Barta's bound for the XXZ model on a polyhedron of 16 triangles and 4 quadrilaterals

For 14 spins 1/2, H = Σ (−SᵢˣSⱼˣ − SᵢʸSⱼʸ + 2 SᵢᶻSⱼᶻ) over 32 bonds: the path 1–2–…–14, 1–3, 1–4, 2–4, 2–7, 2–12, 3–6, 3–11, 4–6, 4–7, 5–7, 6–10, 8–10, 8–12, 8–14, 9–14, 10–14, 11–13, 11–14, 12–14. Bound the lowest energy E with total Sᶻ = 0, and the step from E to the lowest energy with Sᶻ = 1.

Bounds are rounded outwards (lower ones down, upper ones up) unless marked “about”, and the stars' minima are rounded down. Errors and the step's range come from the printed bounds.

Every exchange element is −1/2, though the graph has odd loops, so E ≥ min Hψ/ψ for any ψ > 0 on the 3432 configurations with 7 spins down. If a counts antiparallel bonds, ψ = 1 has Hψ/ψ = 16 − 1.5a. As a is at most 24 and averages 32×2×7×7/(14×13) = 224/13, −20 ≤ E ≤ −9.846.

Take ψ = tᵃ with t = 1.31. Exchanging an antiparallel bond's spins adds −½t^(the change in a) to the diagonal energy. The worst configuration at each a:
a | configurations | down spins of the worst | Hψ/ψ
24 | 4 | {2,4,6,8,9,11,13} | −8 − ½(4t⁻¹ + 4t⁻² + 4t⁻³ + 12t⁻⁴) ≥ −13.620
23 | 16 | {1,2,5,6,8,9,11} | −7 − ½(t + 3t⁻¹ + 6t⁻² + 3t⁻³ + 8t⁻⁴ + 2t⁻⁶) ≥ −12.772
22 | 44 | {1,4,6,8,9,11,12} | −6 − ½(4 + 6t⁻¹ + 6t⁻² + 2t⁻³ + 4t⁻⁴) ≥ −13.163
21 | 120 | {1,2,5,6,9,11,12} | −5 − ½(t² + t + 4 + 5t⁻¹ + 7t⁻² + t⁻³ + 2t⁻⁴) ≥ −13.023
20 | 330 | {2,3,4,6,8,9,13} | −4 − ½(t⁴ + 2t + 6 + 4t⁻¹ + 6t⁻² + t⁻⁴) ≥ −13.228
19 | 552 | {2,3,6,7,9,11,12} | −3 − ½(2t² + 4t + 8 + 3t⁻¹ + 2t⁻²) ≥ −13.064
18 | 668 | {2,3,4,7,8,9,13} | −2 − ½(6t² + 4t + 4 + 2t⁻¹ + 2t⁻²) ≥ −13.115
17 | 584 | {2,3,5,6,9,10,11} | −1 − ½(t⁴ + t³ + 5t² + 4t + 2 + t⁻¹ + 2t⁻² + t⁻³) ≥ −12.694
16 | 384 | {3,4,6,9,10,11,13} | −½(4t⁴ + 4t² + 4t + 4t⁻¹) ≥ −13.469
15 | 264 | {1,3,5,6,9,10,11} | 1 − ½(4t⁴ + t³ + 4t² + 4t + 2t⁻¹) ≥ −12.830
14 | 276 | {1,3,4,6,9,10,11} | 2 − ½(4t⁴ + 2t³ + 4t² + 4t) ≥ −12.191
13 | 48 | {1,5…10} | 3 − ½(2t⁶ + 2t⁴ + 3t³ + 3t + 2 + t⁻³) ≥ −11.559
12 | 72 | {1,2,3,4,7,8,9} | 4 − ½(2t⁶ + 4t³ + 6t²) ≥ −10.699
10 | 68 | {4…10} | 6 − ½(4t⁶ + 6t³) ≥ −10.853
4 | 2 | {1…7} | 12 − ½(4t⁸) ≥ −5.347
So E ≥ −13.620. Raising t worsens the row a = 16, and lowering it a = 24. Numerically, those values of a hold 1.2% and 4.9% of the true state's weight.

For comparison, a star of d bonds with Sᶻ = m has its lowest level at −Δ/4 − ½√((d+1)²/4 + (Δ² − 1)m²) if |m| ≤ (d − 1)/2, where Δ = 2 is the zz coupling. Its polarized states, at Δd/4, lie higher. H is half the sum of the stars of 3, 5 and 6 bonds around every site, with the minima −0.5 − ½√(2² + 3×1²), −0.5 − ½√(3² + 3×2²) and −0.5 − ½√(3.5² + 3×2.5²), so E ≥ ½(−4×1.823 − 8×2.792 − 2×3.284) = −18.098.

The eigenvector certifies −12.38048 ≤ E ≤ −12.38047. Barta's and Rayleigh's bounds, each optimized, with parameters counted after symmetry and errors relative to that upper end:
  tᵃ (1 parameter): −13.572 (9.6%) and −12.248 (1.1%)
  a factor per bond (6 parameters): −13.210 (6.7%) and −12.323 (0.46%)
  + pairs at distance 2 (13 parameters): −13.038 (5.3%) and −12.354 (0.21%)
  + all pairs (16 parameters, 0.1 s): −12.923 (4.4%) and −12.357 (0.19%)
Rayleigh's best t is about 1.407, and at its unrounded value Barta's bound is about −18.6.

With 6 spins down, such functions give [−12.669, −11.98]. So by them alone the step lies between −12.669 + 12.357 = −0.312 and −11.98 + 12.923 = 0.943, which doesn't even show its sign. That sector's eigenvector certifies [−12.01717, −12.01716], and the two eigenvectors narrow the difference to [0.3633, 0.36332].